One qubit and three modes with longitudinal, transverse and rotating-wave coupling

With Pauli matrices X, Y, Z and untruncated oscillators a, b and c, in units of a's quantum,
H = 0.5Z + a†a + 1.5b†b + 2c†c + Z(a + a†) + X(b + b†) + [(0.5X − 0.5iY)c† + h.c.].
Bound the ground energy E from below, by sums of squares and by constraints on the ground state's moments.

Bounds are rounded outwards (lower ones down, upper ones up). Gaps and percentages come from the printed numbers, unless stated otherwise.

H is real and commutes with Z(−1)^(b†b + c†c). A Ritz state with up to 12 quanta gives E ≤ −1.70676428, which is S ≈ 1.21 below the uncoupled level at −0.500. Dropping the squares A†A with A = Z + a, 1.5A†A with A = (2/3)X + b and 2A†A with A = 0.25X − 0.25iY + c leaves −23/12 + 0.25Z, so E ≥ −2.1667, a gap of 0.38 S.

Any other squares A†A may be dropped too, if what remains acts on the qubit alone. Letting A combine a, a†, b, b†, c, c† and qubit operators of the same symmetry gives −2.0420, closing 27% of that gap. Further terms in A, the best pair first, with the runners-up in brackets:
iYa and iYa†: −1.7515, 90% closed (in their place, the pair with iYb would reach about −1.7628 and that with Xa −1.9231).
Xa and Xa†: −1.7304, 95% closed (in their place, the pair with Zb would reach about −1.7347 and that with Xb −1.7487).
Zb and Zb†: −1.7178, 98% closed (in their place, the pair with Zc would reach about −1.7240 and that with Za −1.7304).
Zc and Zc†: −1.7158, 98% closed (in their place, the pair with Za would reach about −1.7178 and that with Xb −1.7178).

Pruned and rounded, such a certificate is H = R + Σ Qᵢⱼvᵢ†vⱼ, with Q positive semidefinite and given by its lower triangle:
v = (X, iY, b, b†, c, Xa, Xa†, iYa, iYa†),
Q = [1.296; −0.162, 0.128; 0.673, −0.012, 1.372; 0.327, −0.012, 0, 0.128; 0.5, −0.5, 0, 0, 2; −0.289, 0.016, −0.081, −0.095, 0, 0.183; 0.258, −0.011, 0.095, 0.081, 0, −0.115, 0.082; −0.685, 0.019, −0.075, −0.255, 0, 0.088, −0.12, 0.62; −0.32, 0.012, −0.255, −0.075, 0, 0.12, −0.088, 0.115, 0.115].
Expanding reproduces H's terms with oscillators, for example:
Za: 0.685 + 0.32 − 0.016 + 0.011 = 1
Xb: 0.673 + 0.327 = 1
Xc: 0.5
iYc: 0.5
a†a: 0.183 + 0.082 + 0.62 + 0.115 = 1
b†b: 1.372 + 0.128 = 1.5
c†c: 2
a: −0.289 + 0.258 + 0.019 + 0.012 = 0
iYb: 0.012 − 0.012 = 0
a²: −0.115 + 0.115 = 0
What remains is R = −1.749, so E ≥ −1.749. This short version closes 91% of the first gap.

Allowing every A that is linear in the oscillators is the same as minimizing ⟨H⟩ over moments of degree 2 with all ⟨A†A⟩ ≥ 0, and gives −1.7158. An eigenstate also has ⟨[H, O]⟩ = 0, which that optimum violates. Of the most violated cases, these four gain most, with shares from unrounded bounds:
[H, Za] = −1 − Za − 2i(Yab + Yb†a) − Xac + Xc†a − i(Yac + Yc†a) has the mean 0.032. Imposed alone, it closes 5.3% of what is left.
[H, Xb] = −1 − 1.5Xb + iYb + 2i(Yab + Ya†b) + Zbc − Zc†b has the mean 0.031. Imposed alone, it closes 2.0% of what is left.
[H, Xc] = −0.5 − 0.5Z − 2Xc + iYc + 2i(Yac + Ya†c) + Zc² − Zc†c has the mean 0.020. Imposed alone, it closes under 1% of what is left.
[H, iYb] = −Z + Xb − 1.5iYb + 2(Xab + Xa†b − Zb² − Zb†b) − Zbc − Zc†b has the mean 0.0069. Imposed alone, it closes under 1% of what is left.
A ground state has ⟨O†[H, O]⟩ ≥ 0 as well, since O cannot lower its energy. The cases that limit the fourth moments are
O = a²: ⟨2Za†²a + 2a†²a²⟩ ≤ 0.
O = ab: ⟨Xa†b†a + Za†b†b + 2.5a†b†ab⟩ ≤ 0.
O = ac: ⟨0.5Xa†c†a − 0.5iYa†c†a + Za†c†c + 3a†c†ac⟩ ≤ 0.
O = b²: ⟨2Xb†²b + 3b†²b²⟩ ≤ 0.
O = bc: ⟨0.5Xb†c†b − 0.5iYb†c†b + Xb†c†c + 3.5b†c†bc⟩ ≤ 0.
O = c²: ⟨Xc†²c − iYc†²c + 4c†²c²⟩ ≤ 0.

In the table O runs over the products whose commutator fits the degree, and ⟨Oᵢ†[H, Oⱼ]⟩ is a positive matrix.
constraints | moments | lower bound | gap/S | time
degree 2: squares | 31 | −1.7158 | 0.0075 | 8 ms
and [H, O] | 31 | −1.7118 | 0.0042 | 9 ms
and O†[H, O] | 31 | −1.7118 | 0.0042 | 20 ms
degree 4: squares alone | 219 | −1.7158 | 0.0075 | 90 ms
and O†[H, O] for O = a², ab, ac, b², bc, c² | 219 | −1.70738 | 5.1e-4 | 70 ms
and [H, O] | 219 | −1.70700 | 1.9e-4 | 90 ms
and O†[H, O] | 219 | −1.70676483 | 4.5e-7 | 0.2 s
Squares of degree 4 alone gain nothing, as their quartic terms cannot cancel. The solver's residuals are bounded with the ground state's ‖aᵏψ‖ ≤ 1, ‖bᵏψ‖ ≤ (2/3)ᵏ and ‖cᵏψ‖ ≤ 0.5ᵏ, which follow from taking those powers for O. Maximizing ⟨H⟩ under the last row's constraints gives E ≤ −1.706691 with no trial state.

With ⟨H⟩ held below the Ritz bound, the sixth row encloses these moments of the equal mixture of ground states:
moment | first row's optimum (uncertified) | proved
⟨Z⟩ | −0.866 | [−0.900, −0.898]
⟨Za⟩ | −0.841 | [−0.849, −0.847]
⟨Xb⟩ | −0.257 | [−0.2402, −0.2394]
⟨Xc⟩ | −0.035 | [−0.0279, −0.0275]
⟨iYc⟩ | −0.005 | [−0.0021, −0.0017]
⟨a²⟩ | 0.841 | [0.847, 0.849]
⟨a†a⟩ | 0.804 | [0.819, 0.822]
⟨b†b⟩ | 0.091 | [0.0788, 0.0795]
⟨c†c⟩ | 0.006 | [0.0047, 0.0050]